An exciton moving across a magnetic field

An electron and a hole with mass ratio m_h/m_e = 1 have pseudomomentum K = 0.5 across a field B = 0.5, which puts their guiding centres K/B = 1 apart. In units with reduced mass and Coulomb coupling 1, their relative motion has H = ½p² + 0.03125(x − 1)² + 0.03125y² − 1/r. Enclose E, the lowest level with even parity under y → −y and odd parity under z → −z, in the 3D continuum.

Bounds, including intermediate ones, are rounded outwards (lower ones down, upper ones up). Gaps and percentages come from the printed numbers.

Expanded, H = H₀ − 1/r with H₀ = ½p² + 0.03125ρ² − 0.0625x + 0.03125, where ρ² = x² + y². Its normal modes have Ω = 0.25 along x; Ω = 0.25 along y, and motion along z is free. So its spectrum in the sector starts at E₀ = 0.25.

Dropping the harmonic terms leaves the Coulomb level n = 2, so E ≥ −1/8. Giving 0.36p² to the attraction puts its level n = 2 at −0.125/0.72. Then H₀ − 0.36p² starts at 0.25·√0.28 ≥ 0.1322. Together, E ≥ −0.0415. From above, the trial function r e^(−λr) with nℓ, abs(m) = 2p, 0 has ⟨H⟩ = 0.5λ² − 0.5λ + 0.03125 + 0.09375/λ², and λ = 0.83 gives E ≤ 0.0968.

To prove E ≥ ε, show that H − ε has no negative eigenvalue. For a share t of the kinetic energy, write H − ε = [t(p² + λ²)/2 − 1/r] + W. The bracket is diagonal in the Sturmians, which are Coulomb functions with the common exponent λ and ⟨1/r⟩ = 1. Its entries are tλn − 1, with n = radial nodes + ℓ + 1, so only the first few are negative. If W ≥ 0, then W ≥ WP(PWP)⁻¹PW for any projector P (Aronszajn), and with P on a few Sturmians that leaves a finite matrix. For one function φ, with w = ⟨s, Wφ⟩ on each Sturmian s, the determinant changes sign, so that one negative eigenvalue is lifted, if ⟨φ, Wφ⟩ + Σw²/(tλn − 1) < 0. Sturmians left out of a table have w = 0.

Take t = 0.46, λ = 0.9 and ε = −0.003. Then H₀ − 0.23p² starts at 0.25·√0.54 ≥ 0.18371. That is at least ε + tλ²/2 = 0.1833, so W ≥ 0. For the single Sturmian φ with nℓ, abs(m) = 2p, 0,
  Wφ = [0.972/r − 0.37075 + 0.03125ρ² − 0.0625x]φ.
The table has each operator's element between s and φ at λ = 1. By scaling, w is their sum with the weights −0.37075/0.9 ≈ −0.41194, 0.03125/0.9³ ≈ 0.042867 and −0.0625/0.9² ≈ −0.077160, plus 0.972 for s = φ.
s (nℓ, abs(m)) | overlap | ρ² | x | w | tλn − 1 | w²/(tλn − 1)
2p, 0 | 2 | 6 | 0 | 0.4053 | −0.172 | −0.9550
3p, 0 | −1 | −9 | 0 | 0.02614 | 0.242 | 0.0028
3d, 1 | 0 | 0 | −3 | 0.2315 | 0.242 | 0.2215
4p, 0 | 0 | 9√10/5 | 0 | 0.2440 | 0.656 | 0.09076
4d, 1 | 0 | 0 | √6/2 | −0.09450 | 0.656 | 0.01361
4f, 0 | 0 | −12√10/5 | 0 | −0.3253 | 0.656 | 0.1613
5p, 0 | 0 | −3√5/5 | 0 | −0.05751 | 1.07 | 0.0031
5f, 0 | 0 | 6√5/5 | 0 | 0.1150 | 1.07 | 0.01236
The last column and ⟨φ, Wφ⟩ = 0.4053 add up to −0.044 < 0. That lifts the bracket's only negative entry, so E ≥ −0.003.

A mixture φ = Σ c·s does better, at t = 0.35, λ = 1 and ε = 0.02. Then H₀ − 0.175p² starts at 0.25·√0.65 ≥ 0.20155. That covers ε + tλ²/2 = 0.195. With ⟨X⟩ for ⟨s, Xφ⟩ at λ = 1,
  w = ⟨s, Wφ⟩ = 0.65·n·c − 0.48875⟨1⟩ + 0.03125⟨ρ²⟩ − 0.0625⟨x⟩.
s (nℓ, abs(m)) | c | ⟨1⟩ | ⟨ρ²⟩ | ⟨x⟩ | w | tλn − 1 | w²/(tλn − 1)
2p, 0 | 20 | 45.000 | 144.13 | 9.0000 | 7.9478 | −0.3 | −210.56
3p, 0 | −5 | −33.41886 | −233.5922 | −13.50000 | 0.12746 | 0.05 | 0.325
3d, 1 | −3 | −9.00000 | −72.0000 | −72.0645 | 0.80278 | 0.05 | 12.889
4p, 0 | −1 | 3.905694 | 148.1445 | 8.538150 | −0.41303 | 0.4 | 0.426
4d, 1 | 0 | 3.6742 | 88.182 | 36.523 | −1.3228 | 0.4 | 4.3745
4f, 2 | 0 | 0 | 0 | 14.697 | −0.91856 | 0.4 | 2.1094
4f, 0 | 2 | 8.0000 | −134.66 | −11.384 | −2.2066 | 0.4 | 12.173
5p, 0 | 0 | 2.1213 | −9.7505 | −2.0125 | −1.2157 | 0.75 | 1.9706
5d, 1 | 0 | 0 | −47.135 | 3.6560 | −1.7015 | 0.75 | 3.8601
5f, 2 | 0 | 0 | 0 | −5.1962 | 0.32476 | 0.75 | 0.141
5f, 0 | 0 | −2.8284 | 7.5733 | 4.0249 | 1.3675 | 0.75 | 2.4934
5g, 1 | 0 | 0 | 48.107 | −16.903 | 2.5598 | 0.75 | 8.7368
6p, 0 | 0 | 0 | −28.7552 | 0 | −0.89860 | 1.1 | 0.734
6d, 1 | 0 | 0 | 9.6214 | −4.5638 | 0.58591 | 1.1 | 0.312
6f, 0 | 0 | 0 | 51.540 | 0 | 1.6106 | 1.1 | 2.3582
6g, 1 | 0 | 0 | −15.213 | 5.3452 | −0.80948 | 1.1 | 0.596
6h, 0 | 0 | 0 | −67.612 | 0 | −2.1129 | 1.1 | 4.0585
7p, 0 | 0 | 0 | 9.1277 | 0 | 0.28524 | 1.45 | 0.0561
7f, 0 | 0 | 0 | −17.892 | 0 | −0.55913 | 1.45 | 0.216
7h, 0 | 0 | 0 | 19.518 | 0 | 0.60994 | 1.45 | 0.257
Here Σ cw = 151.9 and the last column sums to −152.5. Their total is negative, so E ≥ 0.02.

Now P takes all Sturmians with n ≤ N. The upper bound is Rayleigh–Ritz's in the same shells, with its own λ, and both are checked in interval arithmetic.
N | functions | λ | t | lower | upper | gap/binding | seconds, given λ
2 | 1 | 0.95 | 0.42 | −0.001 | 0.098 | 0.46 | 0.02
3 | 3 | 0.75 | 0.54 | 0.015 | 0.068 | 0.25 | 0.02
4 | 7 | 1 | 0.35 | 0.024 | 0.047 | 0.11 | 0.02
6 | 22 | 1 | 0.34 | 0.0330 | 0.0375 | 0.021 | 0.02
8 | 50 | 1.2 | 0.25 | 0.03497 | 0.03593 | 0.0045 | 0.02
11 | 125 | 1.2 | 0.25 | 0.035522 | 0.035605 | 3.9e-4 | 0.07
15 | 308 | 1.5 | 0.17 | 0.0355779 | 0.0355817 | 1.8e-5 | 0.3
18 | 525 | 1.5 | 0.17 | 0.03558022 | 0.03558072 | 2.3e-6 | 1
The binding energy obeys 0.21441928 ≤ E₀ − E ≤ 0.21441978, and relative gaps use its lower end. The earlier lower bounds fall short of the best upper one by 75% (free atom), 36% (shared kinetic energy), 18% (one-function projection) and 7.3% (mixture).

Perturbation theory from −1/8 adds 0.40625 at first order, and −1.65 (ℓ = 1), −39/128 (ℓ = 2) and −0.975 (ℓ = 3) at second order. Its total, −2.65, is below the best lower bound by 1250% of the binding energy.

Keeping only the lowest angular momenta, at N = 15 and the same λ, with t searched afresh:
max ℓ | its weight in ψ at N = 18 (uncertified) | lower | upper
1 | 0.8693 | −0.040 | 0.084
2 | 0.0559 | 0.005 | 0.061
3 | 0.0595 | 0.023 | 0.0432
4 | 0.0079 | 0.0309 | 0.0393
5 | 0.0054 | 0.0333 | 0.0370

The best Ritz function's moments (uncertified), with the first trial's in brackets, are ⟨1/r⟩ ≈ 0.338 (0.415), ⟨x²⟩ ≈ 2.15 (2.18), ⟨y²⟩ ≈ 1.64 (2.18), ⟨z²⟩ ≈ 11.4 (6.53) and ⟨x⟩ ≈ 0.680 (0).

Varying K/B, which leaves E₀ the same:
K/B | binding at least | at most
0.1 | 0.22465 | 0.22466
0.6 | 0.22095 | 0.22096
1 | 0.21441 | 0.21442
1.3 | 0.20769 | 0.20771

The sector's lowest level of H + gx is concave in g, and its slope is the mean ⟨x⟩. So the chords between lower bounds at ±g and E ≤ 0.03558072 enclose that mean.
g | lower at g | lower at −g | mean ≥ | ≤
0.02 | 0.04690892 | 0.01960037 | 0.56 | 0.80
0.002 | 0.03691786 | 0.03419614 | 0.668 | 0.693
0.0002 | 0.03571607 | 0.03544391 | 0.6767 | 0.6841
The exciton's velocity is dE/dK = 0.125·(1 − ⟨x⟩), so 0.03948 ≤ dE/dK ≤ 0.04042, against 0.125 without the field.